The one-dimensional soft-Coulomb model of [H–Be–H]²⁺

Four electrons on a continuous line repel by w(r) = 1/√(r² + 0.25), in atomic units. Fixed nuclei of charges 1, 4 and 1 at x = −1.75, 0.25 and 1.75 attract each with v(x) = −1/√((x + 1.75)² + 0.25) − 4/√((x − 0.25)² + 0.25) − 1/√((x − 1.75)² + 0.25). E is the lowest singlet, and E′ the lowest triplet. Nuclear repulsion is not included.

Bounds, including those on v, orbital energies and Onsager's cost, are rounded outwards (lower ones down, upper ones up). Gaps and the percentage recovered come from the printed numbers.

Cutting the line at ±7 with Neumann conditions can only lower E, and v ≥ −0.895 outside. With one, two, three or four electrons out there, their repulsion dropped and the rest bounded as below, the energy is at least −15.583 − 0.895 = −16.478, −12.770 − 2 × 0.895 = −14.560, −7.118 − 3 × 0.895 = −9.803 or −4 × 0.895 = −3.580. So a lower bound for |x| < 7 holds on the whole line, up to −16.478.

At the nuclei, v(−1.75) = −2 − 4/√4.25 − 1/√12.5 = −4.223, v(0.25) = −1/√4.25 − 8 − 1/√2.5 = −9.118 and v(1.75) = −1/√12.5 − 4/√2.5 − 2 = −4.813. Inside the cuts, orbitals 1 to 5 have energies of at least −7.118, −4.576, −3.609, −2.764, −1.921. Dropping w gives E ≥ −2 × 7.118 − 2 × 4.576 = −23.388.

Onsager: w is positive definite, so the four electrons with countercharges 0.7, 2 and 0.8 at −1.75, 0.25 and 1.75 have energy ≥ 0, self-terms included. In place of their repulsion, v becomes −0.3/√((x + 1.75)² + 0.25) − 2/√((x − 0.25)² + 0.25) − 0.2/√((x − 1.75)² + 0.25), at a cost of ½(4 + 0.7² + 2² + 0.8²)w(0) + 1.6w(1.5) + 1.4w(2) + 0.56w(3.5) ≤ 10.980. The new levels inside the cuts give E ≥ −2 × 2.978 − 2 × 1.498 − 10.980 = −19.932, recovering 60% of w's effect (about 5.75).

A preliminary trial state gives E ≤ −17.63. Bazley's inequality w ≥ P[P(w + c)⁻¹P]⁻¹P − c holds for any projection P and shift c > 0. If P keeps the orbital products with energy under the cutoff −17.63 + 6c, all others stay at or above −17.63, and a finite matrix gives the bound. Projected singly, the pairs in the orbitals (1,1,2,2), even or odd under exchange, would trade means for harmonic means:
pair | number | ⟨w⟩ | 1/⟨1/(w + 0.15)⟩ − 0.15
(1,1) even | 1 | 1.498 | 1.373
(1,2) odd | 3 | 1.054 − 0.169 ≈ 0.885 | 0.788
(1,2) even | 1 | 1.054 + 0.169 ≈ 1.223 | 1.036
(2,2) even | 1 | 1.018 | 0.773
First order is about −23.388 + 1.498 + 3 × 0.885 + 1.223 + 1.018 ≈ −16.994. The cutoff −16.73 keeps 55 singlets and gives −17.744. The best trial state's main configurations in the first eight orbitals have these uncertified weights.
orbitals | energy | in that matrix's lowest state | in the best trial state
(1,1,2,2) | −2 × 7.118 − 2 × 4.576 = −23.388 | 0.6069 | 0.5900
(1,1,2,4) | −2 × 7.118 − 4.576 − 2.764 = −21.576 | 0.2368 | 0.2428
(1,1,3,3) | −2 × 7.118 − 2 × 3.609 = −21.454 | 0.0780 | 0.0796
(1,1,2,3) | −2 × 7.118 − 4.576 − 3.609 = −22.421 | 0.0527 | 0.0553
(1,1,4,4) | −2 × 7.118 − 2 × 2.764 = −19.764 | 0.0092 | 0.0105
(1,2,2,3) | −7.118 − 2 × 4.576 − 3.609 = −19.879 | 0.0077 | 0.0097
(1,1,3,5) | −2 × 7.118 − 3.609 − 1.921 = −19.766 | 0.0039 | 0.0044
all others | – | 0.0048 | 0.0077

Rayleigh–Ritz with walls at ±7 gives upper bounds, and gaps are relative to w's effect, 5.75.
c | cutoff | Neumann states | lower | upper | gap | time
0.15 | −16.73 | 55 | −17.75 | −17.62 | 2.3% | 80 ms
0.5 | −14.63 | 139 | −17.682 | −17.633 | 0.85% | 0.12 s
1 | −11.63 | 422 | −17.657 | −17.636 | 0.37% | 0.22 s
1.5 | −8.63 | 1084 | −17.6475 | −17.6383 | 0.16% | 0.69 s
At the fixed cutoff −11.63, c = 0.05 gives −17.677, c = 0.5 gives −17.664, c = 1 gives −17.657 and c = 1.1 gives only the omitted states' −11.63 − 6 × 1.1 = −18.23. Altogether −17.6475 ≤ E ≤ −17.6383.

The same method encloses the other state.
state | bound without w (inside the cuts) | main orbitals and weight | lower | upper | minus E
lowest triplet | −22.421 | (1,1,2,3), 76% | −17.4547 | −17.4457 | [0.1836, 0.2018]

Moving the three nuclei gives:
spacings | nuclear repulsion | that plus E | E′ − E (≥ 0 by Lieb–Mattis)
1, 0.5 | 4w(0.5) + 4w(1) + w(1.5) = 9.8670 | [−10.921, −10.906] | [0.848, 0.890]
1.5, 1 | 4w(1) + 4w(1.5) + w(2.5) = 6.4998 | [−12.561, −12.537] | [0.480, 0.527]
2, 1.5 | 4w(1.5) + 4w(2) + w(3.5) = 4.75295 | [−12.8946, −12.8853] | [0.1836, 0.2018]
2.5, 2 | 4w(2) + 4w(2.5) + w(4.5) = 3.7301 | [−12.956, −12.937] | [0.030, 0.080]
3.5, 3 | 4w(3) + 4w(3.5) + w(6.5) = 2.6000 | [−12.899, −12.868] | [0, 0.036]
So along this path the total has a local minimum between (2, 1.5) and (3.5, 3).